A one-dimensional cluster A₄B with contact forces

The real line holds four bosons A of mass 4 and one particle B of mass 1. H = Σpᵢ²/2mᵢ + Σgᵢⱼδ(xᵢ − xⱼ) over ten pairs (ħ = 1), where g(AA) = −2 and g(AB) = −1. Is A₄B stable, and where is the bottom E of its spectrum?

Decimal bounds, including those on the margin of stability, are rounded outwards (lower ones down, upper ones up). Percentages come from the printed bounds.

A pair of reduced mass μ has the cusp exp(−κ|x|), with κ = −μg: κ(AA) = 2 × 2 = 4 and κ(AB) = 1 × 4/5 = 4/5. So A₂ is bound at −½ × 4 × 2 = −4 and AB is bound at −½ × 4/5 × 1 = −2/5.

Hall–Post: the internal kinetic energy is the sum of the pairs' relative ones with weights (mᵢ + mⱼ)/17, and each weight divides that pair's energy. That gives E ≥ −6 × 4/(8/17) − 4 × (2/5)/(5/17) = −1411/25 = −56.4400.

Barta: E is at least the least Hψ/ψ of any positive ψ. The product ψ of the ten cusps cancels every δ, and decays in each gap at the rate a = Σκ of the pairs spanning it. With vᵢ = −∂ᵢ ln ψ/mᵢ, the three orderings up to reflection have
ordering | a | v | Hψ/ψ = −Σ½mv² | probability
AAAAB | 64/5, 88/5, 72/5, 16/5 | −16/5, −6/5, 4/5, 14/5, 16/5 | −512/25 − 72/25 − 32/25 − 392/25 − 128/25 = −1136/25 | 88/119
AAABA | 64/5, 88/5, 72/5, 64/5 | −16/5, −6/5, 4/5, 8/5, 16/5 | −512/25 − 72/25 − 32/25 − 32/25 − 512/25 = −232/5 | 22/119
AABAA | 64/5, 88/5, 88/5, 64/5 | −16/5, −6/5, 0, 6/5, 16/5 | −512/25 − 72/25 − 72/25 − 512/25 = −1168/25 | 9/119
The least value, in AABAA, proves E ≥ −1168/25 = −46.7200. The probabilities go as 1/Πa, halved for AABAA with no separate mirror image, and averaging gives E ≤ −320/7 ≤ −45.7142.

The v need not be a gradient. Squaring ∂ᵢ + mᵢvᵢ proves E ≥ −max Σ½mv² whenever the separation speeds of two neighbours, before and after their exchange, add up to at least −2g: 4 for AA and 2 for AB. The optimum rounds to this, with v reversed and negated in mirror images.
ordering | v | Σ½mv²
AAAAB | −3.21, −1.21, 0.79, 2.79, 3.28 | 45.732
AAABA | −3.19, −1.19, 0.81, 1.64, 3.15 | 45.6864
AABAA | −3.17, −1.17, 0, 1.17, 3.17 | 45.6712
In AAAAB, for instance, AA has 2 × 2 = 4 and AB has 0.49 + 1.51 = 2 with AAABA. Hence E ≥ −45.732.

For an upper bound, let the rate in a gap depend freely on the two groups that it separates: a = 12.8 for A–A₃B, 3.3 for B–A₄, 17.6 for A₂–A₂B and 14.4 for AB–A₃.
ordering | probability | v | Σ½mv² | contacts Σga
AAAAB | 0.7335 | −3.2, −1.2, 0.8, 2.775, 3.3 | 45.49 | −25.6 − 35.2 − 28.8 − 3.3 = −92.9
AAABA | 0.1891 | −3.2, −1.2, 0.8, 1.6, 3.2 | 46.40 | −25.6 − 35.2 − 14.4 − 12.8 = −88
AABAA | 0.0774 | −3.2, −1.2, 0, 1.2, 3.2 | 46.72 | −25.6 − 17.6 − 17.6 − 25.6 = −86.4
The unrounded entries give E ≤ −45.7159, and sums of 3, 8 and 24 such functions, with identical particles told apart and then symmetrized, give −45.7168, −45.7170 and −45.7172 (4.6 s).

Against E ≤ −45.7172, relative gaps are 23% for Hall–Post, 2.2% for Barta and 0.0028% for the unrounded v, whose bound is −45.7185 (10 ms). Uncertified, the optimum's multipliers (and the trial state) give probability 0.732 (0.734) to AAAAB, 0.190 (0.189) to AAABA and 0.078 (0.077) to AABAA, while ⟨δ⟩ is 6.77 (6.77) for AA and 2.56 (2.56) for AB.

The same bound on the fragments gives thresholds of −40 for B + A₄, at least −19.2594 for A + A₃B, −82/5 for AB + A₃ and at least −9.4866 for A₂ + A₂B. So A₄B is stable, by at least 5.7172 and at most 5.7185, against B + A₄.